BH⁵⁺ at a bond length of 0.4: a short moment bootstrap, with its complete proof

An electron moves around two fixed nuclei on the z axis: A, of charge 5, at z = −0.2, and B, of charge 1, at z = 0.2. The boron nucleus is A, not B. The electron's distances are a from A and b from B. E is the ground-state energy. In atomic units, without the constant Coulomb energy between A and B,
  H = −∇²/2 + V, with V = −5/a − 1/b.
A large variational calculation gives a computed E, which guides the searches but is not used in the proofs. The task is to bound E from both sides without a basis set, by a proof that can be checked by hand.

Use the prolate spheroidal coordinates λ = 5(a + b)/2 and μ = 5(a − b)/2, and let p = λ² − μ², so that λ ≥ 1, −1 ≤ μ ≤ 1 and V = 20μ/p − 30λ/p. The lowest state is unique and has no nodes, so it is a function of λ and μ. With Δ = ∇²,
  |∇λ|² = 25(λ² − 1)/p, |∇μ|² = 25(1 − μ²)/p, ∇λ·∇μ = 0, Δλ = 50λ/p, Δμ = −50μ/p.

Let ψ be the lowest state, ⟨X⟩ the mean of X with weight |ψ|², and g = ∇ ln ψ. For any function f, ⟨f(H − E)⟩ = 0, which after integrating by parts reads
  ⟨f|g|²/2 + f(V − E) − Δf/4⟩ = 0.
For any vector field Y, integrating by parts gives
  ⟨Y·g + div Y/2⟩ = 0,
where div(h∇v) = ∇h·∇v + hΔv. Here Y and ∇f must stay bounded near the charges, have no jumps, and grow at most like a power, so that no boundary term is left. The bootstrap keeps a few of these identities, forgets that they come from a wave function, and allows any probability distribution of the configuration and of g that satisfies them. The bound is the lowest energy of any allowed distribution. An identity that this distribution already satisfies can't improve it alone. One that it violates may not either, if other distributions tie with it. To prove a bound, add the identities with multipliers, so that f and Y become sums. Completing the square in g gives
  ⟨f(V − E) − Δf/4 + div Y/2 − |Y|²/(2f)⟩ ≤ 0, provided that f ≥ 0.
So if the function in these brackets is nowhere negative with E₀ in place of E, then (E − E₀)⟨f⟩ ≥ 0, and E ≥ E₀. “Proved” means that this was verified rigorously for all configurations by Bernstein subdivision. Proved bounds are rounded outwards, the window comes from the printed bounds, and its percentage is rounded up. Limits are for ε → 0⁺, and a vanishing probability can still add to a mean that is large there. The distributions are rounded, so they meet even the kept identities only to within about 3% of their terms.

Each round scans a list of 18 simple identities for single additions, taking each f with its matching Y. It also looks for groups, by adding all the identities up to some degree and, if they gain, dropping the least useful in turn. It sets aside additions that gain too little, are numerically doubtful, or would bring more than 6 new identities or 11 in all. Of the rest it keeps the one with the largest estimate of ln(old gap/new gap)/(n + 1), even if another has a better bound. Here n is the number of identities added, and the gap is to the computed E. Any other additions shown are picked afterwards, and only if their bounds are worse and don't nearly tie. The tests on the distributions also come afterwards, and play no part in the choice.

Start with (1) and (2):
  (1) f = 1: ⟨|g|²⟩/2 + 20⟨μ/p⟩ − 30⟨λ/p⟩ − E = 0.
  (2) Y = ∇λ: ⟨∇λ·g⟩ + 25⟨λ/p⟩ = 0.
With f = 1 and Y = 2∇λ, E ≥ −50 is proved.
The allowed distribution with the lowest energy is about this one (computed), which no wave function has:
  probability 1 at λ = 1/ε + 1, μ = 0 (far away, in the midplane), with g = −2∇λ
  probability 4ε at λ = 1, μ = ε − 1 (at A), with g = −2∇λ

Round 1. Some of the candidate identities, tested on this distribution with E = −50:
  (3) Y = λ∇μ: ⟨λ∇μ·g⟩ − 25⟨λμ/p⟩ = 0.
    Here the left side is 0 + 50.0 ≈ 50.0.
  (4) Y = μ∇μ: ⟨μ∇μ·g⟩ + 25⟨1/p⟩/2 − 75⟨μ²/p⟩/2 = 0.
    Here the left side is 0 + 25.0 − 75.0 ≈ −50.0.
  (5) Y = ∇μ: ⟨∇μ·g⟩ − 25⟨μ/p⟩ = 0.
    Here the left side is 0 + 50.0 ≈ 50.0.
  (6) f = λ: ⟨λ|g|²⟩/2 − 25⟨λ/p⟩/2 − 30⟨λ²/p⟩ + 20⟨λμ/p⟩ − E⟨λ⟩ = 0.
    Here the left side tends to +∞.
  (7) Y = λ∇λ: ⟨λ∇λ·g⟩ + 75⟨λ²/p⟩/2 − 25⟨1/p⟩/2 = 0.
    Here the left side tends to −∞.
  (8) f = μ: ⟨μ|g|²⟩/2 + 25⟨μ/p⟩/2 − 30⟨λμ/p⟩ + 20⟨μ²/p⟩ − E⟨μ⟩ = 0.
    Here the left side is 0 − 25.0 + 60.0 + 40.0 + 0 ≈ 75.0.
  (9) Y = μ∇λ: ⟨μ∇λ·g⟩ + 25⟨λμ/p⟩ = 0.
    Here the left side is 0 − 50.0 ≈ −50.0.
Adding identities to those kept so far would give (computed):
  (3): E ≥ −26.1
  (4): E ≥ −19.6
  (5): E ≥ −18.0
  (6) and (7): E ≥ −42.2
  (4) and (5): E ≥ −15.4
  (8) and (9): E ≥ −40.0
Keep (4) and (5). With f = 1 and Y = 1.07∇λ + (0.817 − 0.16μ)∇μ, E ≥ −15.37 is proved.
The allowed distribution with the lowest energy is about this one (computed), which no wave function has:
  probability 0.89 at λ = 1.57, μ = −0.67 (0.18 from A), with g = −1.07∇λ − 0.924∇μ
  probability 0.11 at λ = 1.58, μ = 1 (on the axis, 0.12 from B), with g = −1.07∇λ − 0.657∇μ

Round 2. Some of the candidate identities, tested on this distribution with E = −15.37:
  (8) as above.
    Here the left side is −6.4 − 2.8 + 10.4 + 5.4 − 7.5 ≈ −0.9.
  (9) as above.
    Here the left side is 8.65 − 8.71 ≈ −0.06.
  (10) Y = μ²∇μ: ⟨μ²∇μ·g⟩ + 25⟨μ/p⟩ − 50⟨μ³/p⟩ = 0.
    Here the left side is −2.52 − 5.56 + 2.96 ≈ −5.12.
  (6) as above.
    Here the left side is 21.1 − 10.1 − 38.2 − 7.0 + 24.1 ≈ −10.1.
  (7) as above.
    Here the left side is −31.8 + 47.7 − 6.4 ≈ 9.5.
  (3) as above.
    Here the left side is −8.82 + 8.71 ≈ −0.11.
Adding identities to those kept so far would give (computed):
  (8) and (9): E ≥ −15.19
  (10): E ≥ −15.12
  (9): no gain (meaning under about 1% of what is left to gain)
  (6) and (7): no gain
  (3): no gain
Keep (10). The optimum is near f = 1 and Y = 1.06∇λ + (0.853 − 0.157μ − 0.0527μ²)∇μ.
The search goes on, and adds identities in two more rounds. A short proof is then sought for each round in turn, from the last back, and this is the latest round that gives one. The best bound proved along the way, by Bernstein subdivision, is E ≥ −14.965, with f = 1 − 0.069μ + 0.004λ² − 0.0798μ² and Y = (1.0262 + 0.0316λ − 0.07μ − 0.09μ²)∇λ + (0.83273 − 0.2835μ − 0.116μ²)∇μ.

No short proof is found for E₀ = −15.14, so settle for E₀ = −15.2. Try larger and larger scales for the multipliers, rounding them to whole numbers one at a time and optimizing the rest again. The shortest proof found has f = 100 and Y = 106∇λ + (85 − 16μ − 5μ²)∇μ. Then
  Δf = 0
  div Y = −100(4 − 53λ + 45μ − 12μ² − 5μ³)/p
  |Y|² = 280900(λ² − 1)/p + 25(1 − μ²)(85 − 16μ − 5μ²)²/p
  U = f(V − E₀) − Δf/4 + div Y/2 = 10(152p − 5(4 + 7λ + 5μ − 12μ² − 5μ³))/p
No term of f is negative, so it remains to show that 2fU ≥ |Y|². Multiply by D = λ² − μ², which is positive:
  2DU = −400 − 700λ − 500μ + 3040λ² − 1840μ² + 500μ³
  D|Y|² = −100275 − 68000μ + 280900λ² − 195475μ² + 72000μ³ + 15475μ⁴ − 4000μ⁵ − 625μ⁶
  N = D(2fU − |Y|²) = 60275 − 70000λ + 18000μ + 23100λ² + 11475μ² − 22000μ³ − 15475μ⁴ + 4000μ⁵ + 625μ⁶
N/(Df²) is lowest near λ = 1.6, μ = −0.44, so try simple squares, including some that are small there, along with factors that can't be negative in any configuration, and choose among them by linear programming:
  N = 4000(3 − 2λ)² + 2325(1 + 2μ)²(1 − μ²) + 275(8 − 5λ)² + 4000μ²(1 − μ)(1 − μ²) + 4350(1 + μ)³(1 − μ) + 225λ² + 500μ² + 2175μ⁴ + 625μ⁶
In the final forms, every term is a product of squares and of factors that are nonnegative in the allowed ranges, so N ≥ 0 everywhere, and E ≥ −15.2.

For an upper bound, try ψ = P exp(−S), with S = αλ and P a polynomial. With the parameters optimized (computed), a constant polynomial gives −12.180. Add up to three more terms, one at a time, for as long as each closes at least 5% of the gap to the computed E and leaves the working short.
For the first of them, 10 candidates are tried. The best, and a few of those that do clearly worse, would give:
  λμ: −13.927
  μ³: −13.357
  μ: −14.474
Keep μ.
The other nine are tried for the next term, and are listed in the same way:
  μ²: −14.912
  λ³: −14.474
  μ³: −14.481
  λ: −14.474
Keep μ².
The other eight are tried for the next term, and are listed in the same way:
  λμ: −14.912
  μ³: −14.937
  λ: −14.912
Keep μ³.

Take S = 18λ/17 and P = 44 − 38μ + 21μ² − 7μ³. By the variational principle E ≤ ⟨WP² + |∇P|²/2⟩/⟨P²⟩, where ⟨X⟩ is now the mean of X with weight exp(−2S). Here
  W = V + ΔS/2 − |∇S|²/2 = 10(405 − 102λ + 578μ − 405λ²)/(289p)
  P² = 1936 − 3344μ + 3292μ² − 2212μ³ + 973μ⁴ − 294μ⁵ + 49μ⁶
  |∇P|²/2 = 25(1444 − 3192μ + 1916μ² + 1428μ³ − 2919μ⁴ + 1764μ⁵ − 441μ⁶)/(2p)
The volume element is proportional to λ² − μ², with μ from −1 to 1 and λ from 1 to ∞. Every integrand is then a polynomial times exp(−kλ), and the integrals Aₙ of λⁿ exp(−kλ) obey Aₙ = A₀ + nAₙ₋₁/k.
With the exact means, ⟨P²⟩ ≈ 3055.13 and ⟨WP² + |∇P|²/2⟩ ≈ −45634.9, which proves E ≤ −14.937.

Together, −15.2 ≤ E ≤ −14.937, a window of 0.263. The continuum starts at 0, so the state is bound, and the window is at most 1.8% of its binding energy.